Excited levels of a Cornell potential with a softened coupling for strangeonium, bounded by tangent power laws

In the continuum in three dimensions, H = −2∇² + V(r), in GeV and GeV⁻¹, for two quarks of mass 0.5, with V(r) = −0.6(1 − e^(−4r))/r + 0.16r. A level (n,ℓ) has n radial nodes and angular momentum ℓ. Bound (0,5), (1,4), (3,1), (0,6), (1,5), (6,0), (0,12), (8,1) and (0,20), with errors relative to each level's kinetic energy.

Bounds are rounded outwards (lower ones down, upper ones up). Errors and gaps come from the printed numbers.

Here V′ = 0.6/r² + 0.16 + (−0.6/r² − 2.4/r)e^(−4r) is positive, and V″ = 1.2(1 + 4r + 8r²)e^(−4r)/r³ − 1.2/r³. If V is a convex function of h(r), each tangent c + a h lies below V and bounds every level from below, by min–max. Concavity gives upper bounds. Any contact radius t is valid. The tables round the best t, and give the tangent's a and c, the level in the potential a h, and the bound that results. Errors are measured from the middle of the node count's intervals, in the last table.

For h = −1/r, rV″ + 2V′ = 0.32 + 9.6e^(−4r) is positive, so V is convex in h. Then a = 0.6 + 0.16t² + (−0.6 − 2.4t)e^(−4t) and c = 0.32t − 2.4e^(−4t). The Coulomb levels give E ≥ c − 0.125a²/N², with N = n + ℓ + 1. This is best where t³V′ = 0.04t(15 + 4t²) − 0.6t(1 + 4t)e^(−4t) equals 4N².
level | N | t | a | c | level of a h | lower | error
(0,5) | 6 | 9.5 | 15.04 | 3.0400 | −0.7854 | 2.254 | 11%
(1,4) | 6 | 9.5 | 15.04 | 3.0400 | −0.7854 | 2.254 | 32%
(3,1) | 5 | 8.4 | 11.8896 | 2.6880 | −0.7068 | 1.981 | 73%
(0,6) | 7 | 10.6 | 18.5776 | 3.3920 | −0.8804 | 2.511 | 9.9%
(1,5) | 7 | 10.6 | 18.5776 | 3.3920 | −0.8804 | 2.511 | 28%
(6,0) | 7 | 10.6 | 18.578 | 3.392 | −0.880 | 2.51 | 90%
(0,12) | 13 | 16.1 | 42.074 | 5.1520 | −1.3093 | 3.842 | 5.5%
(8,1) | 10 | 13.5 | 29.76 | 4.320 | −1.107 | 3.21 | 86%
(0,20) | 21 | 22 | 78.040 | 7.0400 | −1.7263 | 5.313 | 3.5%

For h = r², rV″ − V′ = −1.8/r² − 0.16 + (1.8/r² + 7.2/r + 9.6)e^(−4r) is negative, so V is concave in h. Then a = 0.02(15 + 4t²)/t³ − 0.3(1 + 4t)e^(−4t)/t³ and c = −0.9/t + 0.08t + (0.9/t + 1.2)e^(−4t). The oscillator gives E ≤ c + M√(2a), with M = 4n + 2ℓ + 3. This is best where t³V′ = 0.04t(15 + 4t²) − 0.6t(1 + 4t)e^(−4t) equals M².
level | M | t | a | c | level of a h | upper | error
(0,5) | 13 | 10.1 | 0.0082120 | 0.7189 | 1.6660 | 2.385 | 4.5%
(1,4) | 15 | 11.1 | 0.00742656 | 0.80692 | 1.82810 | 2.636 | 11%
(3,1) | 17 | 12.1 | 0.0067809 | 0.8936 | 1.9797 | 2.874 | 22%
(0,6) | 15 | 11.1 | 0.00742656 | 0.80692 | 1.82810 | 2.636 | 3.9%
(1,5) | 17 | 12.1 | 0.0067809 | 0.8936 | 1.9797 | 2.874 | 9.9%
(6,0) | 27 | 16.5 | 0.004915 | 1.265 | 2.677 | 3.95 | 23%
(0,12) | 27 | 16.5 | 0.0049153 | 1.2655 | 2.6770 | 3.943 | 2.1%
(8,1) | 37 | 20 | 0.004038 | 1.555 | 3.325 | 4.88 | 21%
(0,20) | 43 | 23 | 0.00350292 | 1.80087 | 3.59914 | 5.401 | 1.4%

For h = −1/√r, rV″ + 3V′/2 = −0.3/r² + 0.24 + (0.3/r² + 1.2/r + 9.6)e^(−4r) is positive, so V is convex in h. Then a = 0.08(15 + 4t²)/√t − 1.2(1 + 4t)e^(−4t)/√t and c = 0.6/t + 0.48t + (−0.6/t − 4.8)e^(−4t). By scaling, E ≥ c + 2ε(0.5a)^(4/3), where ε is a node-count bound for −∇² − 1/√r.
level | ε | t | a | c | level of a h | lower | error
(0,5) | −0.14131 | 9.6 | 9.9055 | 4.6705 | −2.3860 | 2.284 | 7.8%
(1,4) | −0.13769 | 9.9 | 10.349 | 4.8126 | −2.4647 | 2.347 | 21%
(3,1) | −0.14402 | 9.5 | 9.7592 | 4.6232 | −2.3840 | 2.239 | 45%
(0,6) | −0.12774 | 10.7 | 11.567 | 5.1921 | −2.6522 | 2.539 | 6.8%
(1,5) | −0.12494 | 10.9 | 11.8792 | 5.2870 | −2.6879 | 2.599 | 19%
(6,0) | −0.11013 | 12.4 | 14.314 | 6.000 | −3.038 | 2.96 | 54%
(0,12) | −0.084965 | 16.2 | 21.1633 | 7.8130 | −3.9477 | 3.865 | 3.8%
(8,1) | −0.088178 | 15.6 | 20.02 | 7.526 | −3.805 | 3.72 | 53%
(0,20) | −0.061851 | 22 | 33.2764 | 10.58727 | −5.25434 | 5.332 | 2.5%

For h = r, V″ = 1.2(1 + 4r + 8r²)e^(−4r)/r³ − 1.2/r³ is negative, so V is concave in h. Then a = 0.6/t² + 0.16 + (−0.6/t² − 2.4/t)e^(−4t) and c = (1.2/t + 2.4)e^(−4t) − 1.2/t. By scaling, E ≤ c + 2ε(0.5a)^(2/3), where ε is a node-count bound for −∇² + r.
level | ε | t | a | c | level of a h | upper | error
(0,5) | 6.4931 | 9.9 | 0.166122 | −0.12121 | 2.47218 | 2.3510 | 0.37%
(1,4) | 6.9993 | 10.7 | 0.165241 | −0.11215 | 2.65548 | 2.5434 | 0.99%
(3,1) | 7.4057 | 11.3 | 0.16470 | −0.1062 | 2.8035 | 2.698 | 3.2%
(0,6) | 7.156 | 11 | 0.164959 | −0.10909 | 2.71184 | 2.6028 | 0.26%
(1,5) | 7.637 | 11.7 | 0.164383 | −0.10256 | 2.88738 | 2.7849 | 0.71%
(6,0) | 10.041 | 15.5 | 0.16250 | −0.0774 | 3.7672 | 3.690 | 3.0%
(0,12) | 10.645 | 16.4 | 0.1622308 | −0.07317 | 3.98943 | 3.9163 | 0.079%
(8,1) | 12.4 | 19.1 | 0.161645 | −0.0628 | 4.6360 | 4.574 | 1.7%
(0,20) | 14.553 | 22 | 0.16123967 | −0.054545 | 5.431800 | 5.37726 | 0.040%

A validated node count gives the true levels. They are shown with the gap between the best bounds above, the uncertified kinetic energy and mean radius, and the local power 1 + rV″/V′ there:
level | E between | envelope gap | ⟨T⟩ | ⟨r⟩ | power
(0,5) | 2.34798 and 2.34799 | 8.1% | 0.825 | 9.92 | 0.93
(1,4) | 2.53462 and 2.53463 | 22% | 0.888 | 10.7 | 0.94
(3,1) | 2.6680 and 2.6681 | 49% | 0.944 | 11.3 | 0.94
(0,6) | 2.60042 and 2.60043 | 7.0% | 0.905 | 11.0 | 0.94
(1,5) | 2.77807 and 2.77808 | 19% | 0.965 | 11.7 | 0.95
(6,0) | 3.6517 and 3.6518 | 57% | 1.27 | 15.4 | 0.97
(0,12) | 3.91525 and 3.91526 | 3.9% | 1.33 | 16.4 | 0.97
(8,1) | 4.5474 and 4.5475 | 55% | 1.55 | 19.1 | 0.98
(0,20) | 5.376541 and 5.376542 | 2.5% | 1.81 | 22.5 | 0.99

Of the eight steps between these levels in order of energy, the envelopes prove (1,5) < (6,0), (6,0) < (0,12) and (8,1) < (0,20). Convexity in −1/r itself (Baumgartner–Grosse–Martin) puts (1,4) above (0,5) and (1,5) above (0,6), in fact by 0.19 and 0.18. Concavity in r² puts (1,4) below (0,6), in fact by 0.066.